He₂³⁺ at a bond length of 2 in a spheroidal cavity and in an electric field: a lower bound from the local energy, built term by term

An electron moves around two fixed nuclei on the z axis: A, of charge 2, at z = −1, and B, of charge 2, at z = 1. Its distances are a from A and b from B. An electric field of 2.5 is parallel to z. A hard wall confines it to a + b ≤ 4. E is the ground-state energy. In atomic units, without the constant Coulomb energy between A and B,
  H = −∇²/2 + V, with V = −2/a − 2/b + 5z/2.
A large variational calculation gives E ≈ −4.91849 (computed). The task is to prove a lower bound without a basis set.

The configurations are |a − b| ≤ 2 ≤ a + b ≤ 4. Let c = (a² + b² − 4)/(2ab), the cosine of the angle between the directions to A and B. Also z = (a² − b²)/4. The lowest state is unique and has no nodes, so it is a function of a and b. With Δ = ∇²,
  |∇a|² = 1, |∇b|² = 1, ∇a·∇b = c, Δa = 2/a, Δb = 2/b.

The local energy of φ = exp(−S) is
  W = Hφ/φ = V + ΔS/2 − |∇S|²/2.
For any state ψ of this form, integration by parts gives ⟨ψ|H − W|ψ⟩ = ∫|∇ψ − ψ∇φ/φ|²/2 ≥ 0, so E ≥ inf W (Barta's inequality). Here S must be finite inside the region. It may have cusps, but no kink across a surface, which would add a delta function to W. W is concave in the coefficients of S, so optimizing them is a convex problem with one constraint for each configuration, and only a few constraints are active. Adding a multiple of f to S changes W at the rate Δf/2 − ∇S·∇f. It can raise the best bound by at most its coefficient times the sum of these rates, weighted by the active constraints' Lagrange multipliers. Limits are for ε → 0⁺. Where W diverges, the constraint is that its leading coefficient is not negative, and the rates are those of that coefficient. The rates use the printed coefficients. Multipliers and optimized values are only computed. The multipliers add up to 1, apart from those where W diverges, and negligible ones are left out. “Proved” means that W ≥ the bound, with its denominators cleared, was verified rigorously for all configurations by Bernstein subdivision. Proved bounds are rounded down, and the gaps and their percentages come from the bounds and E as printed.

Start with S = αa + βb + γ ln(4 − a − b), for which
  W = (α − 2)/a + (β − 2)/b + 5z/2 − γ/(a(4 − a − b)) − γ/(b(4 − a − b)) − γ/(4 − a − b)² − γc/(4 − a − b)² − (α − γ/(4 − a − b))²/2 − (β − γ/(4 − a − b))²/2 − c(α − γ/(4 − a − b))(β − γ/(4 − a − b)).
With γ = −0.04, β = 2 and α = 2, E ≥ −12.7 is proved, which leaves a gap of 7.8 to the computed E.
At the optimum, the active constraints are:
  (1) a = 0.82, b = 2.82 (on the axis, on the side of A): multiplier 1
  (2) a = 2 + ε, b = ε (at B): εW → β − γ/2 − 2, multiplier 3.8
  (3) a = ε, b = 2 + ε (at A): εW → α − γ/2 − 2, multiplier 3
Constraint (1) lies on a = b − 2, where
  W = (β − 2)/b − 5(b − 1)/2 − γ/(2b(3 − b)) − γ/(2(3 − b)(b − 2)) − γ/(2(3 − b)²) + (α − 2)/(b − 2) − (α + β − γ/(3 − b))²/2.

Each new term comes from a scan of simple ones, with constants sized from the variational wave function. Every candidate in turn is added, with all the coefficients roughly optimized, and one is picked by how much of the gap it closes, with a penalty for a long Δf. The other candidates shown are sampled afterwards, favouring those that gain, but leaving out any that beat it or nearly tie. Pairs of the candidates shown are tried too, though some may be skipped. A pair is kept only if it looks clearly better than those tried that include the term picked and have no tiny coefficient. The search also tries dropping a term that it added earlier, or changing any constant in it. These tries are reported only when they are adopted.

Round 1. About 50 candidates are tried for a term δf, including these:
  f = ln(5 + b), Δf = 2/(b(5 + b)) − 1/(5 + b)².
  f = ab/(1 + ab), Δf = −(4 − 3a² − 4ab − 3b² + a³b + ab³)/(ab(1 + ab)³).
  f = (a − b)³, Δf = −6a²/b + 30a + 6b²/a − 30b − 12ac + 12bc.
  f = (a − b)⁶, Δf = 12(a − b)⁵/a − 12(a − b)⁵/b + 60(1 − c)(a − b)⁴.
With all the coefficients optimized again:
  f | rates at (1), (2), (3) | weighted sum | best δ | bound
  ln(5 + b) | −0.50, 0.2, 0 | 0.26 | 40 | −5.5
  ab/(1 + ab) | −1.3, 2, 2 | 12 | 1.5 | −6.4
  (a − b)³ | 10.4, −12, 12 | 0.8 | no gain (meaning under about 1% of what is left to gain)
  (a − b)⁶ | −170, −190, −190 | −1500 | −0.0069 | −7.1
Keep ln(5 + b), so that S = αa + βb + γ ln(4 − a − b) + δ ln(5 + b).
With δ = 40, γ = −0.83, β = −6.174 and α = 1.605, E ≥ −5.51 is proved, which leaves a gap of 0.59.
At the optimum, the active constraints are:
  (1) a = 0.55, b = 2.3 (on the side of A): multiplier 0.47
  (2) a = 2.203, b = 0.203 (on the axis, on the side of B): multiplier 0.37
  (3) a = 0.07, b = 1.93 (between A and B, on the side of A): multiplier 0.14
  (4) a = 2.87, b = 0.87 (on the axis, on the side of B): multiplier 0.02
Constraint (2) lies on a = 2 + b, where
  W = (β − 2)/b + 5(1 + b)/2 − γ/(2b(1 − b)) − γ/(2(1 − b)(2 + b)) − γ/(2(1 − b)²) + (α − 2)/(2 + b) + δ/(b(5 + b)) − δ/(2(5 + b)²) − (α + β − γ/(1 − b) + δ/(5 + b))²/2.

Round 2. About 40 candidates are tried for a term ηf, including these:
  f = (a + b)², Δf = 12 + 4a/b + 4b/a + 4c.
  f = ln(a² + b²), Δf = 4(4 + a² + b²)/(a² + b²)².
  f = 1/(a² + b²), Δf = −4(8 − a² − b²)/(a² + b²)³.
  f = ln(5 − a + b), Δf = −2/(a(5 − a + b)) + 2/(b(5 − a + b)) + 2(c − 1)/(5 − a + b)².
  f = (a − b)³.
  f = a/(2 + b), Δf = 2/(a(2 + b)) − 2a/(b(2 + b)²) − 2c/(2 + b)² + 2a/(2 + b)³.
  f = ln(3 − a + b), Δf = −2/(a(3 − a + b)) + 2/(b(3 − a + b)) + 2(c − 1)/(3 − a + b)².
With all the coefficients optimized again:
  f | rates at (1), (2), (3), (4) | weighted sum | best η | bound
  (a + b)² | −5.76, −10.1, 59.2, −114 | −0.44 | no gain
  ln(a² + b²) | −1.1, −3.3, 3.1, −6.9 | −1.4 | −0.25 | −5.37
  1/(a² + b²) | 0.27, 0.78, −0.70, 0.80 | 0.33 | 0.60 | −5.40
  ln(5 − a + b) | −0.087, 1.5, −1.5, 0.27 | 0.31 | 2.0 | −5.36
  (a − b)³ | 0.99, −54, 79, −9.6 | −8.6 | −0.029 | −5.40
  a/(2 + b) | −0.12, −2.0, 3.2, −0.28 | −0.35 | −0.79 | −5.38
  ln(3 − a + b) | −0.13, 4.5, −2.1, 0.80 | 1.3 | 0.63 | −5.33
Some of their pairs, including the one that looked best, as ηf + ζg:
  f | g | best η, ζ | bound
  (a − b)³ | a/(2 + b) | −0.036, −0.95 | −5.10
  ln(5 − a + b) | (a − b)³ | 2.6, −0.037 | −5.07
  a/(2 + b) | ln(3 − a + b) | 2.6, 2.9 | −5.27
  ln(a² + b²) | (a − b)³ | −0.17, −0.036 | −5.10
Keep ln(5 − a + b) and (a − b)³, so that S = αa + βb + γ ln(4 − a − b) + δ ln(5 + b) + η ln(5 − a + b) + ζ(a − b)³.
With ζ = −0.037, η = 3, δ = 29, γ = −0.937, β = −5.662 and α = 2.405, E ≥ −5.078 is proved, which leaves a gap of 0.16.
At the optimum, the active constraints are:
  (1) a = 0.634, b = 2.348 (on the side of A): multiplier 0.625
  (2) a = 0.48, b = 1.67 (on the side of A): multiplier 0.37
  (3) a = 2.93, b = 0.93 (on the axis, on the side of B): multiplier 0.005
  (4) a = ε, b = 2 + ε (at A): εW → α − γ/2 + 12ζ − η/7 − 2, multiplier 0.78
  (5) a = 2 + ε, b = ε (at B): εW → β − γ/2 + δ/5 − 12ζ + η/3 − 2, multiplier 0.019

Round 3. About 30 candidates are tried for a term κf, including these:
  f = a/(a + b), Δf = 2/(a(a + b)) − 2(2 + c)/(a + b)² − 2a/(b(a + b)²) + 4a(1 + c)/(a + b)³.
  f = ln(a + b), Δf = 2/(a(a + b)) + 2/(b(a + b)) − 2(1 + c)/(a + b)².
  f = ab/(0.3 + ab), Δf = −30(12 − 9a² − 40ab − 9b² + 10a³b + 10ab³)/(ab(3 + 10ab)³).
  f = ln(a² + b²).
  f = 1/(a² + b²).
  f = (a + b)³, Δf = 6a²/b + 30a + 6b²/a + 30b + 12ac + 12bc.
  f = (a − b)⁵, Δf = 10(a − b)⁴/a − 10(a − b)⁴/b + 40(1 − c)(a − b)³.
With all the coefficients optimized again:
  f | rates at (1), (2), (3), (4), (5) | weighted sum | best κ | bound
  a/(a + b) | −0.27, −0.37, 1.9, 0.5, −0.5 | 0.084 | 0.079 | −5.070
  ln(a + b) | −0.91, 0.78, −7.5, 0.5, 0.5 | 0.082 | 0.13 | −5.068
  ab/(0.3 + ab) | −0.63, −0.47, −1.9, 6.7, 6.7 | 4.8 | 0.0085 | −5.058
  ln(a² + b²) | −1.26, 2.51, −12.0, 0, 0 | 0.081 | 0.12 | −5.070
  1/(a² + b²) | 0.29, −0.68, 1.3, 0, 0 | −0.064 | −0.24 | −5.068
  (a + b)³ | −28, 31, −1200, 12, 12 | −2.4 | no gain
  (a − b)⁵ | −26, −79, −59, 80, −80 | 15 | 0.0020 | −5.051
Keep (a − b)⁵, so that S = αa + βb + γ ln(4 − a − b) + δ ln(5 + b) + η ln(5 − a + b) + ζ(a − b)³ + κ(a − b)⁵.
With κ = 0.002, ζ = −0.056, η = 3, δ = 30, γ = −0.937, β = −5.905 and α = 2.477, E ≥ −5.054 is proved, which leaves a gap of 0.14.
At the optimum, the active constraints are:
  (1) a = 0.593, b = 2.326 (on the side of A): multiplier 0.695
  (2) a = 0.556, b = 1.546 (on the side of A): multiplier 0.26
  (3) a = 0.05, b = 1.95 (between A and B, on the side of A): multiplier 0.04
  (4) a = 2.93, b = 0.93 (on the axis, on the side of B): multiplier 0.005
  (5) a = 2 + ε, b = ε (at B): εW → β − γ/2 + δ/5 − 12ζ + η/3 − 80κ − 2, multiplier 0.0074
Constraint (3) lies on a = 1 + 0.5ℓ, b = 1 − 0.5ℓ for some ℓ, where
  W = (48ζ + 5)ℓ/4 + 40κℓ³ + 4δ/((12 − ℓ)(2 − ℓ)) − 2δ/(12 − ℓ)² + (2α − γ − 4)/(2 + ℓ) + 6ζℓ²/(2 + ℓ) + 10κℓ⁴/(2 + ℓ) − 2η/((2 + ℓ)(5 − ℓ)) + (2β − γ − 4)/(2 − ℓ) − 6ζℓ²/(2 − ℓ) − 10κℓ⁴/(2 − ℓ) + 2η/((2 − ℓ)(5 − ℓ)) − 2η/(5 − ℓ)² − (α − β + 6ζℓ² + 10κℓ⁴ − 2δ/(12 − ℓ) − 2η/(5 − ℓ))²/2.

Round 4. About 25 candidates are tried for a term νf, including these:
  f = ab/(1 + a + b), Δf = 2a/(b(1 + a + b)) + 2b/(a(1 + a + b)) + 2c/(1 + a + b) − 2a(2 + c)/(1 + a + b)² − 2b(2 + c)/(1 + a + b)² + 4ab(1 + c)/(1 + a + b)³.
  f = ln(2.2 + a − b), Δf = 2/(a(2.2 + a − b)) − 2/(b(2.2 + a − b)) + 2(c − 1)/(2.2 + a − b)².
  f = a²/(0.2 + a), Δf = 6/(0.2 + a) − 6a/(0.2 + a)² + 2a²/(0.2 + a)³.
  f = ln(1 + a + b), Δf = 2/(a(1 + a + b)) + 2/(b(1 + a + b)) − 2(1 + c)/(1 + a + b)².
  f = ln(0.3 + ab), Δf = −10(12 − 9a² − 9b² − 10a³b − 10ab³)/(ab(3 + 10ab)²).
  f = 1/(a² + b²).
  f = a/(0.5 + b), Δf = 2/(a(0.5 + b)) − 2a/(b(0.5 + b)²) − 2c/(0.5 + b)² + 2a/(0.5 + b)³.
The rates are left out, because not all their weighted sums are reliable.
With all the coefficients optimized again:
  f | best ν | bound
  ab/(1 + a + b) | no gain
  ln(2.2 + a − b) | −0.0043 | −5.050
  a²/(0.2 + a) | −0.073 | −5.042
  ln(1 + a + b) | 0.37 | −5.045
  ln(0.3 + ab) | 0.0097 | −5.045
  1/(a² + b²) | −0.36 | −5.038
  a/(0.5 + b) | 0.10 | −5.049
Some of their pairs, including the one that looked best, as νf + τg:
  f | g | best ν, τ | bound
  a²/(0.2 + a) | 1/(a² + b²) | −0.14, −0.52 | −5.024
  ln(0.3 + ab) | a/(0.5 + b) | 0.0094, 0.071 | −5.043
  ab/(1 + a + b) | ln(0.3 + ab) | −1.8, 0.091 | −5.006
  1/(a² + b²) | a/(0.5 + b) | −0.37, −0.033 | −5.038
Keep ab/(1 + a + b) and ln(0.3 + ab), so that S = αa + βb + γ ln(4 − a − b) + δ ln(5 + b) + η ln(5 − a + b) + ζ(a − b)³ + κ(a − b)⁵ + νab/(1 + a + b) + τ ln(0.3 + ab).
With τ = 0.09, ν = −1.8, κ = 0.0005, ζ = −0.04, η = 8, δ = 24, γ = −0.966, β = −5.675 and α = 3.92, E ≥ −5.008 is proved, which leaves a gap of 0.090.

In all, S = 3.92a − 5.675b − 0.966 ln(4 − a − b) + 24 ln(5 + b) + 8 ln(5 − a + b) − 0.04(a − b)³ + 0.0005(a − b)⁵ − 1.8ab/(1 + a + b) + 0.09 ln(0.3 + ab)
gives E ≥ −5.008. The gap is 1.2% of the first one. Optimized, all the terms give −5.006, and leaving out one that was added earlier would give:
  without ln(5 + b): −5.42
  without ln(5 − a + b): −5.068
  without (a − b)³: −5.066
  without (a − b)⁵: −5.008
  without ab/(1 + a + b): −5.045